Ground-state energy of a 1:2:1 mixture of point ions with Z = 1, 6 and 12 in 3 dimensions

Classical point ions of the species P, Q and R, with charges Z = 1, 6 and 12, fill space in the proportions 1:2:1. The pair energy is Z_i Z_j/r. A rigid background of charge density −1 neutralizes them, so a formula unit takes the volume 25. Bound E₀, the infimum of the energy per formula unit PQ₂R over all periodic arrangements, with any cell.

Bounds are rounded outwards (lower ones down, upper ones up). Gaps and other differences come from the printed bounds.

Spread each charge over a ball of radius a. That can only lower the repulsions, and the smeared system's field energy is nonnegative. Undoing the self-energy and the change in the background's attraction leaves −3Z²/(5a) − 2πZa²/5 per particle (Onsager, Lieb and Narnhofer). With one radius for all, the best volume is ΣZ²/ΣZ = 217/25, so a = 1.275 and E₀ ≥ −153.19 (bounds use the unrounded a). It's better to let each cover just the background that it neutralizes, which gives −0.9Z²/a:
species | a | bound per particle | number
P | 0.62035 | −1.4508 | 1
Q | 1.1273 | −28.7425 | 2
R | 1.4202 | −91.2517 | 1
The sum is E₀ ≥ −150.188.

Neutral crystals can coexist as thick slabs, and their energies add. The table gives Ewald energies per particle. It has the pure crystals and the best compounds tried (overall or for this composition), whose free parameters are tuned within a range.
formula | structure type | if unmixed | change | value, at most
P | bcc | – | – | −1.44423
Q | bcc | – | – | −28.61246
R | bcc | – | – | −90.83892
PQ | rock salt | −15.02835 | −0.015 | −15.04292
PR | rock salt | −46.14158 | −0.14 | −46.27974
PR | NiAs (c/a = 1.63) | −46.14158 | −0.14 | −46.27907
P₂Q | AlB₂ (c/a = 1.01) | −10.50031 | −0.032 | −10.53260
Q₂R | MgCu₂ | −49.35461 | −0.10 | −49.45817
PQ₂R | Heusler | −37.37702 | 1.0 | −36.34890
P₆R | CaB₆ | −14.21490 | −0.048 | −14.26289
P₁₃Q | NaZn₁₃ | −3.38482 | −0.0055 | −3.39034
The lowest combination with the right composition is (1/5) PR + (2/5) P₂Q + (4/5) Q₂R, with E ≤ −149.850. Here PR is Fm-3m with a = 3.733, P at (0, 0, 0), R at (1/2, 1/2, 1/2). Here P₂Q is P6/mmm with a = 2.093 and c/a = 1.008, Q at (0, 0, 0), P at (1/3, 2/3, 1/2). Here Q₂R is Fd-3m (origin choice 1) with a = 5.769, R at (0, 0, 0), Q at (5/8, 5/8, 5/8). This state is 0.338 above the better smearing bound. Overlaps account (from unrounded values) for under 0.1% (P–P), 0.8% (P–Q), 0.5% (P–R), 6.3% (Q–Q), 3.5% (Q–R) and 17.1% (R–R), and field energy for the rest.

More generally, replace each pair energy by a smooth h_ij(r) that is no larger. If the matrix of Fourier transforms ĥ_ij(k) is positive semidefinite, the sum of h over all pairs and self-pairs is a sum of squares over k, so keeping k = 0 alone gives E₀ ≥ [Σ n_i n_j ∫(h_ij − v_ij)/25 − Σ n_i h_ii(0)]/2, where n = 1, 2, 1 and v_ij is the true pair energy. A semidefinite program takes h_ij as a Gaussian-smoothed pair energy plus a polynomial in r² times a Gaussian, and interval arithmetic verifies it. Its dual is the relaxed optimum, a set of neighbour shells (uncertified, and counted only above 0.02 neighbours) that no crystal need have. The uniform balls aren't among these functions, which is why a low degree can do worse. The table has the nearest shell of the pairs with R. Gaps are relative to the size of the upper bound.
method | R around P | R around Q | R around R | lower bound | gap | seconds (per Gaussian width)
one radius | – | – | – | −153.19 | 2.2% | –
own radii | – | – | – | −150.188 | 0.23% | –
degree 3 | 2.59 at 2.00 | 1.29 at 2.43 | 12.7 at 2.67 | −150.90 | 0.70% | 0.7
degree 7 | 4.71 at 1.90 | 3.15 at 2.36 | 7.89 at 2.65 | −150.039 | 0.13% | 1.5
degree 15 | 4.42 at 1.89 | 3.89 at 2.36 | 6.64 at 2.65 | −149.974 | 0.083% | 3.4
degree 25 | 4.83 at 1.88 | 3.19 at 2.36 | 7.59 at 2.65 | −149.971 | 0.081% | 5.0
So −149.971 ≤ E₀ ≤ −149.850. For comparison, PR has 12 P around P at 2.64, 6 R around P at 1.87 and 12 R around R at 2.64; P₂Q has 3 P around P at 1.21, 6 Q around P at 1.60 and 8 Q around Q at 2.09–2.11; Q₂R has 6 Q around Q at 2.04, 6 R around Q at 2.39 and 4 R around R at 2.50.

Do the species mix? For one species with Z = 1 at density 1, the same method proves an energy ε of at least −1.44811 per particle. By scaling, a fully separated state, whatever its crystals, has E ≥ Σ n Z^(5/3) ε ≥ −149.910, and the pure crystals above give E ≤ −149.508. No trial state here is below −149.910, so the bounds only show that mixing saves at most 0.463 per formula unit.